The one-dimensional soft-Coulomb model of He–H–H

Four electrons on a continuous line repel by w(r) = 1/√(r² + 1), in atomic units. Fixed nuclei of charges 2, 1 and 1 at x = −2.75, −1.25 and 2.75 attract each with v(x) = −2/√((x + 2.75)² + 1) − 1/√((x + 1.25)² + 1) − 1/√((x − 2.75)² + 1). E is the lowest singlet, and E′ the lowest triplet. Nuclear repulsion is not included.

Bounds, including those on v and orbital energies, are rounded outwards (lower ones down, upper ones up). Gaps come from the printed numbers.

Cutting the line at ±17 with Neumann conditions can only lower E, and v ≥ −0.254 outside. With one, two, three or four electrons out there, their repulsion dropped and the rest bounded as below, the energy is at least −4.799 − 0.254 = −5.053, −3.912 − 2 × 0.254 = −4.420, −2.316 − 3 × 0.254 = −3.078 or −4 × 0.254 = −1.016. So a lower bound for |x| < 17 holds on the whole line, up to −5.053.

At the nuclei, v(−2.75) = −2 − 1/√3.25 − 1/√31.25 = −2.734, v(−1.25) = −2/√3.25 − 1 − 1/√17 = −2.352 and v(2.75) = −2/√31.25 − 1/√17 − 1 = −1.600. Inside the cuts, orbitals 1 to 6 have energies of at least −2.316, −1.633, −1.322, −1.059, −0.788, −0.598. Dropping w gives E ≥ −2 × 2.316 − 2 × 1.633 = −7.898.

A preliminary trial state gives E ≤ −5.18. Bazley's inequality w ≥ P[P(w + c)⁻¹P]⁻¹P − c holds for any projection P and shift c > 0. If P keeps the orbital products with energy under the cutoff −5.18 + 6c, all others stay at or above −5.18, and a finite matrix gives the bound. Projected singly, the pairs in the orbitals (1,1,2,2), even or odd under exchange, would trade means for harmonic means:
pair | number | ⟨w⟩ | 1/⟨1/(w + 0.02)⟩ − 0.02
(1,1) even | 1 | 0.751 | 0.686
(1,2) odd | 3 | 0.576 − 0.102 ≈ 0.474 | 0.420
(1,2) even | 1 | 0.576 + 0.102 ≈ 0.678 | 0.576
(2,2) even | 1 | 0.560 | 0.432
First order is about −7.898 + 0.751 + 3 × 0.474 + 0.678 + 0.560 ≈ −4.487. The cutoff −5.06 keeps 196 singlets and gives −5.203. The best trial state's main configurations in the first eight orbitals have these uncertified weights.
orbitals | energy | in that matrix's lowest state | in the best trial state
(1,1,2,3) | −2 × 2.316 − 1.633 − 1.322 = −7.587 | 0.5727 | 0.5676
(1,1,2,4) | −2 × 2.316 − 1.633 − 1.059 = −7.324 | 0.1570 | 0.1545
(1,1,2,2) | −2 × 2.316 − 2 × 1.633 = −7.898 | 0.1153 | 0.1141
(1,1,3,4) | −2 × 2.316 − 1.322 − 1.059 = −7.013 | 0.0280 | 0.0286
(1,1,3,3) | −2 × 2.316 − 2 × 1.322 = −7.276 | 0.0180 | 0.0200
(1,1,2,5) | −2 × 2.316 − 1.633 − 0.788 = −7.053 | 0.0189 | 0.0177
(1,1,3,6) | −2 × 2.316 − 1.322 − 0.598 = −6.552 | 0.0152 | 0.0160
all others | – | 0.0749 | 0.0815

Rayleigh–Ritz with walls at ±17 gives upper bounds, and gaps are relative to w's effect, 2.71.
c | cutoff | Neumann states | lower | upper | gap | time
0.02 | −5.06 | 196 | −5.203 | −5.183 | 0.74% | 0.18 s
0.15 | −4.28 | 545 | −5.1931 | −5.1848 | 0.31% | 0.34 s
0.3 | −3.38 | 1504 | −5.1892 | −5.1856 | 0.13% | 1.7 s
So −5.1892 ≤ E ≤ −5.1856. Removing electrons in turn (the least spin is lowest, by Lieb–Mattis) leaves [He–H–H]⁺ in [−4.7971, −4.7948], costing 0.3885 to 0.3944, then [He–H–H]²⁺ in [−3.91119, −3.91115], costing 0.88361 to 0.88595, then [He–H–H]³⁺ in [−2.31581, −2.31580], costing 1.59534 to 1.59539.

The same method encloses the other state.
state | bound without w (inside the cuts) | main orbitals and weight | lower | upper | minus E
lowest triplet | −7.587 | (1,1,2,3), 68% | −5.1504 | −5.1437 | [0.0352, 0.0455]

Moving the three nuclei gives:
spacings | nuclear repulsion | that plus E | E′ − E (≥ 0 by Lieb–Mattis)
0.5, 3 | 2w(0.5) + w(3) + 2w(3.5) = 2.6545 | [−3.1150, −3.1080] | [0.1105, 0.1286]
1, 3.5 | 2w(1) + w(3.5) + 2w(4.5) = 2.1228 | [−3.3503, −3.3438] | [0.0668, 0.0829]
1.5, 4 | 2w(1.5) + w(4) + 2w(5.5) = 1.70971 | [−3.4795, −3.4758] | [0.0352, 0.0455]
2, 4.5 | 2w(2) + w(4.5) + 2w(6.5) = 1.4155 | [−3.5352, −3.5274] | [0.0089, 0.0287]
3, 5.5 | 2w(3) + w(5.5) + 2w(8.5) = 1.0450 | [−3.566, −3.554] | [0, 0.015]
The total falls at each step outwards.